Three particles on a line with contact forces, of masses 2, 1 and 2

In the 1D continuum (ħ = 1), three particles with masses 2, 1 and 2 have
H = p₁²/4 + p₂²/2 + p₃²/4 − 4δ(x₁₂) − δ(x₁₃) − δ(x₂₃).
E is the bottom of the spectrum at zero total momentum, with no exchange symmetry imposed. Here xᵢⱼ = xᵢ − xⱼ.

Final and intermediate bounds are rounded outwards (lower ones down, upper ones up). Percentage gaps come from the printed bounds.

1. Pairs. If the momentum k is conjugate to a separation x, the lowest level of ak² − gδ(x) is −g²/(4a). A sum of such terms is at least the sum of their minima, and repulsions can be dropped. If each particle splits its kinetic energy equally among its pairs, they get a = 3/8, 1/4, 3/8, and E ≥ −(16/(3/8) + 1/(1/4) + 1/(3/8))/4 = −37/3 ≥ −12.334.

2. Better shares. Each of these momenta is conjugate to its pair's separation, and is squared using p₁ + p₂ + p₃ = 0:
k₁₂ = 3p₁/8 − 5p₂/8, k₁₂² = 3p₁²/8 + 5p₂²/8 − 15p₃²/64
k₁₃ = p₁/6 − 5p₃/6, k₁₃² = p₁²/6 − 5p₂²/36 + 5p₃²/6
k₂₃ = 0.3p₂ − 0.7p₃, k₂₃² = −0.21p₁² + 0.3p₂² + 0.7p₃²
The kinetic energy is at least 0.716k₁₂² + 0.256k₁₃² + 0.292k₂₃², term by term:
p₁²: (3/8)·0.716 + (1/6)·0.256 − 0.21·0.292 ≤ 1/4
p₂²: (5/8)·0.716 − (5/36)·0.256 + 0.3·0.292 ≤ 1/2
p₃²: −(15/64)·0.716 + (5/6)·0.256 + 0.7·0.292 ≤ 1/4
So E ≥ −(16/0.716 + 1/0.256 + 1/0.292)/4 ≥ −7.420.

3. Local energy. The kinks of ψ = exp(−(1/3)(8|x₁₂| + 3|x₁₃| + 2|x₂₃|)) cancel every δ. With the particles in a given order, ψ decays along each gap at a rate that sums the coefficients across it. Let Q = Σ (change of rate at a particle)²/(its mass). With rates in units of 1/3, Hψ/ψ = −(1/18)Q. Up to symmetry the orders are
123: rates 11, 5; Q = 11²/2 + 6² + 5²/2 = 109
132: rates 11, 10; Q = 11²/2 + 1²/2 + 10² = 161
213: rates 10, 5; Q = 10² + 5²/2 + 5²/2 = 125
By Barta's inequality the worst order, 132, gives E ≥ −(1/18)·161 = −161/18 ≥ −8.945.

4. The same ψ as a trial state. An order's weight is its relative multiplicity (1 unless marked) over the product of its rates:
Σ weights = 1/55 + 1/110 + 1/50 = 13/275 ≤ 0.047273,
Σ weights·Q = 109/55 + 161/110 + 125/50 = 327/55 ≥ 5.9454,
so E ≤ −(1/18)·5.9454/0.047273 ≤ −6.987.

Result: −7.420 ≤ E ≤ −6.987. Relative to the trial state's total binding, 6.987, the gaps are 76.5% (equal shares), 6.2% (tuned shares) and 28.0% (local energy). Orders equivalent to 132 hold 19.2% of ψ², and those equivalent to 213, with the largest weight, hold 42.3%.

The same argument bounds each pair of fragments. Their largest Q add up to one of these values, each shown for one split:
23 and 1: 2² + 2²/2 = 6
13 and 2: 3²/2 + 3²/2 = 9
12 and 3: 8²/2 + 8² = 96
So the break-up threshold is at least −(1/18)·96 ≥ −5.334, and the cluster is bound by at least 1.653.

Second case. Three particles with masses 1, 2 and 2 have
H = p₁²/2 + p₂²/4 + p₃²/4 − 4δ(x₁₂) − δ(x₁₃) − 2δ(x₂₃).

1. Pairs. If each particle splits its kinetic energy equally among its pairs, they get a = 3/8, 3/8, 1/4, and E ≥ −(16/(3/8) + 1/(3/8) + 4/(1/4))/4 = −46/3 ≥ −15.34.

2. Better shares. Each of these momenta is conjugate to its pair's separation, and is squared using p₁ + p₂ + p₃ = 0:
k₁₂ = 0.7p₁ − 0.3p₂, k₁₂² = 0.7p₁² + 0.3p₂² − 0.21p₃²
k₁₃ = 0.4p₁ − 0.6p₃, k₁₃² = 0.4p₁² − 0.24p₂² + 0.6p₃²
k₂₃ = p₂/4 − 3p₃/4, k₂₃² = −3p₁²/16 + p₂²/4 + 3p₃²/4
The kinetic energy is at least 0.694k₁₂² + 0.205k₁₃² + 0.363k₂₃², term by term:
p₁²: 0.7·0.694 + 0.4·0.205 − (3/16)·0.363 ≤ 1/2
p₂²: 0.3·0.694 − 0.24·0.205 + (1/4)·0.363 ≤ 1/4
p₃²: −0.21·0.694 + 0.6·0.205 + (3/4)·0.363 ≤ 1/4
So E ≥ −(16/0.694 + 1/0.205 + 4/0.363)/4 ≥ −9.74.

3. Local energy. The kinks of ψ = exp(−(2/3)(4|x₁₂| + |x₁₃| + 3|x₂₃|)) cancel every δ. With rates in units of 2/3, Hψ/ψ = −(2/9)Q. Up to symmetry the orders are
123: rates 5, 4; Q = 5² + 1²/2 + 4²/2 = 67/2
132: rates 5, 7; Q = 5² + 2²/2 + 7²/2 = 103/2
213: rates 7, 4; Q = 7²/2 + 3² + 4²/2 = 83/2
By Barta's inequality the worst order, 132, gives E ≥ −(2/9)·(103/2) = −103/9 ≥ −11.45.

4. The same ψ as a trial state.
Σ weights = 1/20 + 1/35 + 1/28 = 4/35 ≤ 0.11429,
Σ weights·Q = (67/2)/20 + (103/2)/35 + (83/2)/28 = 162/35 ≥ 4.6285,
so E ≤ −(2/9)·4.6285/0.11429 ≤ −8.99.

Result: −9.74 ≤ E ≤ −8.99. Relative to the trial state's total binding, 8.99, the gaps are 70.6% (equal shares), 8.3% (tuned shares) and 27.4% (local energy). Orders equivalent to 132 hold 25.0% of ψ², and those equivalent to 123, with the largest weight, hold 43.75%.

The same argument bounds each pair of fragments. Their largest Q add up to one of these values, each shown for one split:
23 and 1: 3²/2 + 3²/2 = 9
13 and 2: 1² + 1²/2 = 3/2
12 and 3: 4² + 4²/2 = 24
So the break-up threshold is at least −(2/9)·24 ≥ −5.34, and the cluster is bound by at least 3.65.

Third case. Three particles with masses 2, 2 and 1 have
H = p₁²/4 + p₂²/4 + p₃²/2 − 2δ(x₁₂) − δ(x₁₃) − 6δ(x₂₃).

1. Pairs. If each particle splits its kinetic energy equally among its pairs, they get a = 1/4, 3/8, 3/8, and E ≥ −(4/(1/4) + 1/(3/8) + 36/(3/8))/4 = −86/3 ≥ −28.67.

2. Better shares. Each of these momenta is conjugate to its pair's separation, and is squared using p₁ + p₂ + p₃ = 0:
k₁₂ = 0.8p₁ − p₂/5, k₁₂² = 0.8p₁² + p₂²/5 − 0.16p₃²
k₁₃ = 2p₁/3 − p₃/3, k₁₃² = 2p₁²/3 − 2p₂²/9 + p₃²/3
k₂₃ = 0.31p₂ − 0.69p₃, k₂₃² = −0.2139p₁² + 0.31p₂² + 0.69p₃²
The kinetic energy is at least 0.348k₁₂² + 0.186k₁₃² + 0.715k₂₃², term by term:
p₁²: 0.8·0.348 + (2/3)·0.186 − 0.2139·0.715 ≤ 1/4
p₂²: 0.2·0.348 − (2/9)·0.186 + 0.31·0.715 ≤ 1/4
p₃²: −0.16·0.348 + (1/3)·0.186 + 0.69·0.715 ≤ 1/2
So E ≥ −(4/0.348 + 1/0.186 + 36/0.715)/4 ≥ −16.81.

3. Local energy. The kinks of ψ = exp(−(2/3)(3|x₁₂| + |x₁₃| + 6|x₂₃|)) cancel every δ. With rates in units of 2/3, Hψ/ψ = −(2/9)Q. Up to symmetry the orders are
123: rates 4, 7; Q = 4²/2 + 3²/2 + 7² = 123/2
132: rates 4, 9; Q = 4²/2 + 5² + 9²/2 = 147/2
213: rates 9, 7; Q = 9²/2 + 2²/2 + 7² = 183/2
By Barta's inequality the worst order, 213, gives E ≥ −(2/9)·(183/2) = −61/3 ≥ −20.34.

4. The same ψ as a trial state.
Σ weights = 1/28 + 1/36 + 1/63 = 5/63 ≤ 0.079366,
Σ weights·Q = (123/2)/28 + (147/2)/36 + (183/2)/63 = 239/42 ≥ 5.6904,
so E ≤ −(2/9)·5.6904/0.079366 ≤ −15.93.

Result: −16.81 ≤ E ≤ −15.93. Relative to the trial state's total binding, 15.93, the gaps are 80.0% (equal shares), 5.5% (tuned shares) and 27.7% (local energy). Orders equivalent to 213 hold 20.0% of ψ², and those equivalent to 123, with the largest weight, hold 45.0%.

The same argument bounds each pair of fragments. Their largest Q add up to one of these values, each shown for one split:
23 and 1: 6²/2 + 6² = 54
13 and 2: 1²/2 + 1² = 3/2
12 and 3: 3²/2 + 3²/2 = 9
So the break-up threshold is at least −(2/9)·54 = −12, and the cluster is bound by at least 3.93.